The low levels of He₄H₃¹⁰⁺ as a piece of the body-centred cubic lattice

Nuclei 1–7, of charges 1, 2, 2, 1, 2, 2, 1, are fixed at (0,3,1), (1,0,0), (1,2,0), (2,1,1), (3,0,0), (3,2,0) and (4,3,1), in units of 0.8/√3. An electron in ℝ³, at distances r₁, …, r₇ from them, has H = −½Δ − 1/r₁ − 2/r₂ − 2/r₃ − 1/r₄ − 2/r₅ − 2/r₆ − 1/r₇ in atomic units. Which levels lie below −6.125, and in what order?

Bounds are rounded outwards (lower ones down, upper ones up). Gaps come from the printed bounds.

The point group Cs makes the sites within {1,7}, {2,5} and {3,6} equivalent. Its 2 symmetry sectors are named here by a function that belongs to each, about the centroid, (s) being the invariant one. The second level of (s) is called 2(s). One s orbital on each of the 7 sites spans 4×(s) and 3×(x), and the 21 p orbitals span 11×(s) and 10×(x).

The table gives the distances Rᵢⱼ and, from their unrounded values, the potential of the other charges Zⱼ and ⟨H⟩ (rounded up) in each nucleus's own 1s orbital.
site | to 1 | to 2 | to 3 | to 4 | to 5 | to 6 | to 7 | Σ Zⱼ/Rᵢⱼ | 1s energy
1 | 0 | 1.53 | 0.8 | 1.31 | 2.01 | 1.53 | 1.85 | 7.41 | −6.47
2 | 1.53 | 0 | 0.924 | 0.8 | 0.924 | 1.31 | 2.01 | 8.26 | −9.78
3 | 0.8 | 0.924 | 0 | 0.8 | 1.31 | 0.924 | 1.53 | 9.01 | −10.4
4 | 1.31 | 0.8 | 0.8 | 0 | 0.8 | 0.8 | 1.31 | 11.5 | −8.13

By Birman–Schwinger, the levels below −(3.5)²/2 are as many as the eigenvalues above 3.5 of Σ ZᵢPᵢₙ/n, where Zᵢ is site i's charge and Pᵢₙ projects on its shell n of Sturmians (hydrogen orbitals with exponent 3.5) in the inner product of −½Δ + 6.125. Past shell N, replacing 1/n by 0 can only lower that count, and by 1/(N+1) only raise it. The larger count is finite once 11/(N+1) < 3.5, from N = 3 on. Interval arithmetic gives these numbers of levels in each sector, and of states in all:
N | (s) | (x) | states | time
2 | ≥1 | ≥0 | ≥1 | 4 ms
3 | 2–7 | 1–3 | 3–10 | 20 ms
4 | 3–4 | 1–2 | 4–6 | 40 ms
6 | 4 | 2 | 6 | 0.1 s
So exactly 6 states, not counting spin, lie below −6.125.

Moving the exponent from 3.5 until a count changes encloses each level E.
level | N=4 (0.3 s) | N=6 (0.5 s) | N=9 (4.9 s) | functions | last gap/(−E)
1(s) | [−12.35, −11.64] | [−12.24, −12.11] | [−12.208, −12.172] | 1020 | 0.3%
2(s) | [−9.73, −8.37] | [−9.47, −9.20] | [−9.415, −9.350] | 1020 | 0.7%
3(s) | [−7.81, −7.11] | [−7.711, −7.620] | [−7.696, −7.681] | 1020 | 0.2%
4(s) | [−6.76, −5.53] | [−6.58, −6.40] | [−6.545, −6.519] | 1020 | 0.4%
1(x) | [−9.78, −8.44] | [−9.54, −9.29] | [−9.483, −9.421] | 975 | 0.7%
2(x) | [−7.75, −5.38] | [−7.24, −6.73] | [−7.13, −7.00] | 975 | 2%
Of 8 pairs of levels in different sectors, these columns order 5, 7 and 8. N = 9 proves 1(s) < 1(x) < 2(s) < 3(s) < 2(x) < 4(s).

The first excitation, to 1(x), costs between 2.68 and 2.79.

With all lengths times 2, N = 9 gives 1(s) in [−7.088, −6.993], 1(x) in [−6.42, −6.23], 2(s) in [−6.35, −6.15], 3(s) in [−5.249, −5.157], 2(x) in [−5.83, −5.50] and 4(s) in [−4.678, −4.606]. So on the way 3(s) crosses 2(x).